Ground-state bootstrap of a double well coupled to three harmonic modes

On the whole of ℝ⁴, with ħ = 1, H = ½(p_x² + p_y² + p_z² + p_w²) + V and
  V = (x² − 1)² + 0.5(y − x)² + 2(z − x²/4)² + 3(w − x/2)².
Bound the ground energy E₀ on both sides.

Bounds, including derived ones, are rounded outwards (lower ones down, upper ones up). Widths and growth factors come from the printed numbers, and keep two significant digits.

Expanded, V = 1.125x⁴ − x²z − 0.75x² − xy − 3xw + 0.5y² + 2z² + 3w² + 1. The ground state is invariant under (x, y, w) → (−x, −y, −w). The partial derivatives of V are
  V_x = 4.5x³ − 2xz − 1.5x − y − 3w
  V_y = −x + y
  V_z = −x² + 4z
  V_w = −3x + 6w
Stationarity, ⟨[H, O]⟩ = 0, gives
  O = xp_x: ⟨p_x²⟩ = 4.5⟨x⁴⟩ − 2⟨x²z⟩ − 1.5⟨x²⟩ − ⟨xy⟩ − 3⟨xw⟩
  O = yp_y: ⟨p_y²⟩ = −⟨xy⟩ + ⟨y²⟩
  O = zp_z: ⟨p_z²⟩ = −⟨x²z⟩ + 4⟨z²⟩
  O = wp_w: ⟨p_w²⟩ = −3⟨xw⟩ + 6⟨w²⟩
  O = p_z: −⟨x²⟩ + 4⟨z⟩ = 0
  O = xp_y − yp_x: −4.5⟨x³y⟩ + 2⟨xyz⟩ − ⟨x²⟩ + 2.5⟨xy⟩ + ⟨y²⟩ + 3⟨yw⟩ = 0
So E₀ = ⟨ε⟩, with ε = 3.375x⁴ − 2.5x²z − 1.5x² − 2xy − 6xw + y² + 4z² + 6w² + 1.

Every state has ⟨O†O⟩ ≥ 0, and the ground state also has ⟨O†[H, O]⟩ ≥ 0, as O cannot lower its energy. For O = ∂_x + W, with a polynomial W, these are ⟨P⟩ ≥ 0 and ⟨N⟩ ≥ 0, where
  P = xV_x + W² − W_x, N = ½V_xx − 2WV_x + 0.5|∇W|², and likewise in the other variables.

From below:
  O = ∂_x + 1.2x − 0.5y − 0.9w: P₁ = 4.5x⁴ − 2x²z − 0.06x² − 2.2xy − 5.16xw + 0.25y² + 0.9yw + 0.81w² − 1.2
  O = ∂_y − 0.5x + 0.8y − 0.1w: P₂ = 0.25x² − 1.8xy + 0.1xw + 1.64y² − 0.16yw + 0.01w² − 0.8
  O = ∂_z + 2z − 0.5x²: P₃ = 0.25x⁴ − 3x²z + 8z² − 2
  O = ∂_w − 0.9x − 0.1y + 2.2w: P₄ = 0.81x² + 0.18xy − 6.96xw + 0.01y² − 0.44yw + 10.84w² − 2.2
  ε − 0.5P₁ − 0.5P₂ − 0.5P₃ − 0.5P₄ = x⁴ − 2x² − 0.09xy + 0.01xw + 0.05y² − 0.15yw + 0.17w² + 4.1
This equals 2.96 + Σ vᵀGv, where the positive pivots of G's Gaussian elimination show that it is a sum of squares:
  v = (x², 1), G = [1, −1.055; −1.055, 1.14], pivots ≈ 1.0, 0.027
  v = (w, y, x), G = [0.17, −0.075, 0.005; −0.075, 0.05, −0.045; 0.005, −0.045, 0.11], pivots ≈ 0.17, 0.017, 0.0016
Hence E₀ ≥ 2.96.

Give weight 1 to x and weight 2 to y, z, w and each momentum. Both conditions, for all O up to a total weight, and stationarity, for products of two such O, form a semidefinite program in the moments. Its least and greatest ⟨H⟩ bound E₀, and its duals are checked exactly. The width between the bounds is relative to the zero-point energy, E₀ − min V ≈ 3.84.

constraints | free moments | lower | upper | width | seconds
⟨V⟩ with position moments only | 10 | 0 | none | — | 0.01
weight 2, without ⟨O†[H, O]⟩ ≥ 0 | 8 | 3.11 | none | — | 0.02
weight 2 (10 operators) | 8 | 3.11 | 4.05 | 0.24 | 0.03
weight 3 (18 operators) | 24 | 3.799 | 4.02 | 0.058 | 0.07
weight 4 (54 operators) | 66 | 3.843293 | 3.84356 | 7.0×10⁻⁵ | 1
weight 5 (90 operators) | 176 | 3.8433350 | 3.84333880 | 9.9×10⁻⁷ | 10

Trial states give E₀ ≤ 4.16 (Hartree product) and E₀ ≤ 3.8433385 (20 oscillator states a variable). The bootstrap's upper bound passes the first at weight 2.

With constraints left out at weight 4, each bound's distance from the opposite end of the best interval, [3.8433350, 3.8433385], grows by the factor in brackets:

restriction | lower | upper
momenta appear in no product | 3.775 (×1500) | 4.03 (×830)
no product of two momenta | 3.8415 (×40) | 3.895 (×230)
no O above weight 2 mixes variables | 3.823 (×450) | 3.97 (×560)
⟨O†O⟩ only to weight 3 | 3.84244 (×20) | 3.862 (×83)
no O of weight 4 acts on x | 3.813 (×670) | 4.02 (×790)

The same constraints bound other means. The further columns are uncertified.

mean of | certified at weight 4 | a loose optimum at weight 2, without ⟨O†[H, O]⟩ ≥ 0 | Hartree product state
z | [0.13521, 0.13529] | 0.26 | 0.13
x² | [0.54084, 0.54113] | 1.034 | 0.53
y² | [0.76104, 0.76144] | 1.17 | 0.77
z² | [0.27513, 0.27516] | 0.32 | 0.27
w² | [0.29624, 0.29634] | 0.41 | 0.27
xy | [0.31950, 0.31986] | 0.76 | 0.27
z²w² | [0.08414, 0.08418] | not fixed | 0.072
yw | [0.15046, 0.15066] | 0.37 | 0.13
x⁴ | [0.64235, 0.64280] | 1.069 | 0.59

The loose optimum has ⟨x⁴⟩/⟨x²⟩² = 1.00, as if |x| took a single value, while the true ratio is in [2.193, 2.198]. O = 0.98x + y + 0.41w + 0.11xz − 0.13x³ has zero mean, ⟨O[H, O]⟩ ≤ 0.9212 and ⟨O²⟩ ≥ 2.0224, so E₁ − E₀ ≤ 0.456 (diagonalization gives 0.444). The harmonic approximation min V + ½Σω, with min V ≈ 0 and ω ≈ 0.93, 1.81, 2.26, 3.64, gives 4.32, which is provably too high.